A moment hierarchy for spins 1 on a 16-site fragment of the square lattice

All 16 sites have spin s = 1. H = Σ J Sᵢ·Sⱼ over 20 bonds:
J = 1 on 1–2, 1–5, 2–6, 3–4, 3–7, 4–5, 4–8, 5–6, 6–9, 7–8, 8–11, 9–10, 9–13, 10–14, 11–12, 11–15, 12–13, 12–16, 13–14, 15–16
It has 4.3×10⁷ states and 8 site symmetries. Enclose its ground-state energy E₀.

Bounds are rounded outwards (lower ones down, upper ones up). Gaps and percentages come from the printed bounds.

Luttinger–Tisza. As a matrix, J + diag(μ) ⪰ 0 for μ = 2 on {1,2,3,7,10,14,15,16} and 3 on {4,5,6,8,9,11,12,13}. Then H + ½Σ μSᵢ² is a sum of squares, and E₀ ≥ −½Σ μ s(s+1) = −½(8×2×2 + 8×3×2) ≥ −40.000. With s² instead, unentangled states have ⟨H⟩ ≥ −20.000.

Or split H into solvable pieces and their symmetry images, and add up the minima. S(A) sums the spins on the sites A:
  0.5 S₄·S(3,5,8) ≥ −0.5×1×(3 + 1) = −2 [8 images]
  0.5 S₁·S(2,5) ≥ −0.5×1×(2 + 1) = −1.5 [8 images]
Pairs in several pieces get their full J: 2×0.5 = 1 on 1–2, 1–5, 4–5, 4–8 (and pairs equivalent by symmetry). So E₀ ≥ −8×2 − 8×1.5 = −28. Luttinger–Tisza's optimum would make 0.5 S₄·S(3,5,8) ≈ −3.0, below its minimum.

Singlets on 1–5, 2–6, 3–7, 4–8, 9–13, 10–14, 11–15, 12–16 give E₀ ≤ −8×2 = −16.

Matrix-product states of spin 0 keeping 10, 30 and 100 multiplets (0.9 s) certify E₀ ≤ −26.321, −26.351 and −26.351. From below, minimize ⟨H⟩ over moments that obey ⟨O†O⟩ ≥ 0 for O in a growing span of operators, and two commutator conditions that any ground state meets. Quadratics are Sᵢ·Sⱼ, Sᵢ×Sⱼ and the symmetric traceless tensors SᵢᵃSⱼᵇ (also with i = j). Gaps are relative to the best trial energy, −26.351:
  the identity and the 16 spins, which is Luttinger–Tisza with the best μ (20 moments, <0.1 s): E₀ ≥ −40.000, gap 52%
  + quadratics on the 20 bonds (157 moments, <0.1 s): E₀ ≥ −27.004, gap 2.5%
  + quadratics on 44 pairs within distance 2 (413 moments, 0.2 s): E₀ ≥ −26.739, gap 1.5%
  + quadratics on all 120 pairs (986 moments, 2 s): E₀ ≥ −26.619, gap 1.0%
  + ⟨[H, Sᵢ·Sⱼ×Sₖ]⟩ = 0 (986 moments, 2 s): E₀ ≥ −26.587, gap 0.90%
  + ⟨[O†, [H, O]]⟩ ≥ 0 (986 moments, 6 s): E₀ ≥ −26.531, gap 0.68%
  + Sᵢ(Sⱼ·Sₖ) and Sᵢ·Sⱼ×Sₖ on connected sites (2163 moments, 12 s): E₀ ≥ −26.415, gap 0.24%
So −1.6510 ≤ E₀/16 ≤ −1.6469. Entanglement gains at least −20 + 26.351 = 6.351, and the enclosure's width, 0.064, is 1.0% of that.

The quadratics gain 13.381 in reaching −26.619. That bound falls to −27.421 (6% of the gain lost) without Sᵢ·Sⱼ, falls to −31.358 (35% of the gain lost) without Sᵢ×Sⱼ and falls to −26.626 (under 1% of the gain lost) without the tensors.

Uncertified mean ⟨Sᵢ·Sⱼ⟩ in the last relaxation (trial state in brackets), for 64 of the 120 pairs:
  distance 1: −1.524 (−1.521) on 4 pairs like 1–2, −1.362 (−1.355) on 8 pairs like 1–5, −1.102 (−1.104) on 4 pairs like 4–5, −1.254 (−1.253) on 4 pairs like 4–8
  distance 2: 0.718 (0.726) on 8 pairs like 1–4, 0.955 (0.956) on 8 pairs like 1–6, 0.710 (0.723) on 8 pairs like 4–6
  distance 3: −0.619 (−0.631) on 4 pairs like 1–3
  distance 4: 0.549 (0.567) on 8 pairs like 1–7
  distance 5: −0.505 (−0.537) on 8 pairs like 1–12
The pieces' gap of 6.3% arises as the trial state's unrounded correlations give 0.5 S₄·S(3,5,8) ≈ −1.86 against −2 and 0.5 S₁·S(2,5) ≈ −1.44 against −1.5.

With ⟨H⟩ at most the trial energy, quadratics and commutators certify that in any ground state ⟨Sᵢ·Sⱼ⟩, averaged over the 4 pairs like 4–5, is in [−1.233, −0.951], out of [−2, 1]. Likewise S(S+1) ≤ 1.3, so the total spin is 0. As no loop is frustrated, Lieb–Mattis agrees.